The C2–C3 spin correlation in cyclooctatetraene from density matrices under an energy cap

Cyclooctatetraene, C₈H₈, is the planar ring CH–CH–CH–CH–CH–CH–CH–CH, numbered 1 to 8 in that order. The ring atoms lie on a circle in the yz plane, with z pointing from its centre to the middle of C1–C2 and numbers increasing from +z towards +y, and outside bonds are radial. Its bonds, and their symmetric copies, are C1–C2 = 1.35, C2–C3 = 1.47 and C–H = 1.09 Å. Ĥ is the Coulomb Hamiltonian of 8 π electrons (48 more are frozen) in 8 orbitals: π₁² π₂² π₃² π₄² of Hartree–Fock (RHF) in cc-pVDZ, and the 4 virtual π combinations closest to the STO-3G space. Its rounded integrals define a finite-basis problem, not the continuum one. Energies are in mEh, with totals counted from E(RHF) = −307.525 Eh. The Fock levels are π₁ −482, π₂ −401, π₃ −401, π₄ −262, π₅ 113, π₆ 325, π₇ 325 and π₈ 466. Percentages are uncertified weights of vectors in excitations i → a of the RHF determinant (only the largest are listed).

ψ is the lowest of 468 ¹Ag states (in D₂h), and A is the C2–C3 spin correlation, the scalar product of the π spins on the two atoms, averaged over its D₂h images. Operators are projected on these states. Atomic orbitals are the valence STO-3G functions, projected on the active orbitals and Löwdin-orthogonalized. Enclose ⟨A⟩ in ψ by semidefinite programs over the 316 elements of the one- and two-electron density matrices, given the electron number N, the spin S and an upper bound U on the energy. Bounds are rounded outwards. Widths are taken from the printed bounds; other table entries, intermediate steps and diagnostics use unrounded values.

On the ¹Ag states, verified factorizations give A₋ = −0.75 ≤ A ≤ A₊ = 0.25. Every state has ⟨O†O⟩ ≥ 0 for O ~ aa (D), a†a† (Q) and a†a (G), and ⟨O†O + OO†⟩ ≥ 0 for aaa (T1) and a†aa (T2). For O ~ a†a that keep its spin and spatial symmetry, the eigenstate ψ also obeys 4 Brillouin equations ⟨[Ĥ, O]⟩ = 0 (B) and, being the lowest, stability, ⟨[O†, [Ĥ, O]]⟩ ≥ 0 (St). So ⟨A⟩ lies between the extremes of A over all density matrices that pass these tests and have ⟨Ĥ⟩ ≤ U; no gap is needed. With U = −106.05, from full CI, verified dual solutions give these intervals, whose widths are in units of 0.0248, the distance from RHF's −0.0256 to the uncertified true −0.0504:
conditions | largest block | seconds | energy ≥ | ⟨A⟩ | width
D and occupations ≤ 2 | 12 | 0.41 | −2184 | [−1.71, 0.70] | 97
DQ | 12 | 0.48 | −1081 | [−1.08, 0.38] | 59
DQG | 16 | 0.94 | −117 | [−0.16, 0.00] | 6.5
DQG + B | 16 | 1.0 | −117 | [−0.16, 0.00] | 6.5
DQG + T1 + T2 | 128 | 26 | −106.36 | [−0.062, −0.041] | 0.85
DQG + T1 + T2 + B | 128 | 26 | −106.36 | [−0.062, −0.041] | 0.85

B removes under 3% of the DQG width. It cannot raise the energy bound, since the relaxed set is closed under orbital rotations. T1 and T2 take the distance from that bound to U from 10.95 to 0.31, for which a square-root law predicts a width of 0.16×√(0.31/10.95) ≈ 0.027; it is 0.021. Keeping occupations between 0 and 2, DQG + B gives [−0.18, 0.01] without D, [−0.17, 0.00] without Q and [−1.07, 0.38] without G.

On states of this N and S, with the squares O†O sorted by O's spin, the DQG certificates read, with rounded multipliers, A + 0.16 ⪰ 0.00478(U − Ĥ) + squares, whose mean in ψ includes 37% from triplet G, 28% from singlet G and 19% from singlet D; and 0.00 − A ⪰ 0.00287(U − Ĥ) + squares, whose mean in ψ includes 47% from singlet G, 40% from triplet G and 5.8% from triplet D. DQG's extreme one-electron density matrices (uncertified) differ most in:
element | at the minimum | in ψ | at the maximum
π₄ | 1.688 | 1.883 | 1.896
π₅ | 0.317 | 0.134 | 0.131
π₂–π₆ | −0.070 | 0.013 | 0.046
π₃–π₇ | −0.070 | 0.013 | 0.046
The minimum has |⟨[Ĥ, O]⟩| = 26 for the rotation of π₃ into π₇, and a violated doublet T2 condition, led by a†(π₂) a(π₂) a(π₄). The maximum has |⟨[Ĥ, O]⟩| = 27 for the rotation of π₂ into π₆, and a violated doublet T2 condition, led by a†(π₇) a(π₆) a(π₁).

Looser caps give these intervals, beside the extremes over genuine states under the same cap:
cap U | all ¹Ag states (uncertified) | DQG | DQG + B | DQG + B + St
none | – | [A₋, A₊] | [A₋, A₊] | [A₋, A₊]
0 (RHF) | [−0.35, 0.09] | [−0.42, 0.11] | [−0.41, 0.11] | [−0.41, 0.11]
−96.4 (CISD) | [−0.12, −0.001] | [−0.20, 0.02] | [−0.20, 0.02] | [−0.20, 0.02]
−106.05 (full CI) | [−0.0524, −0.0485] | [−0.16, 0.00] | [−0.16, 0.00] | [−0.16, 0.00]

The RHF value, −0.0256, is first excluded by DQG + T1 + T2, and that proves that correlation in this space lowers ⟨A⟩ by 0.015 to 0.037. ⟨A⟩ is negative, as DQG + T1 + T2 is the first to prove.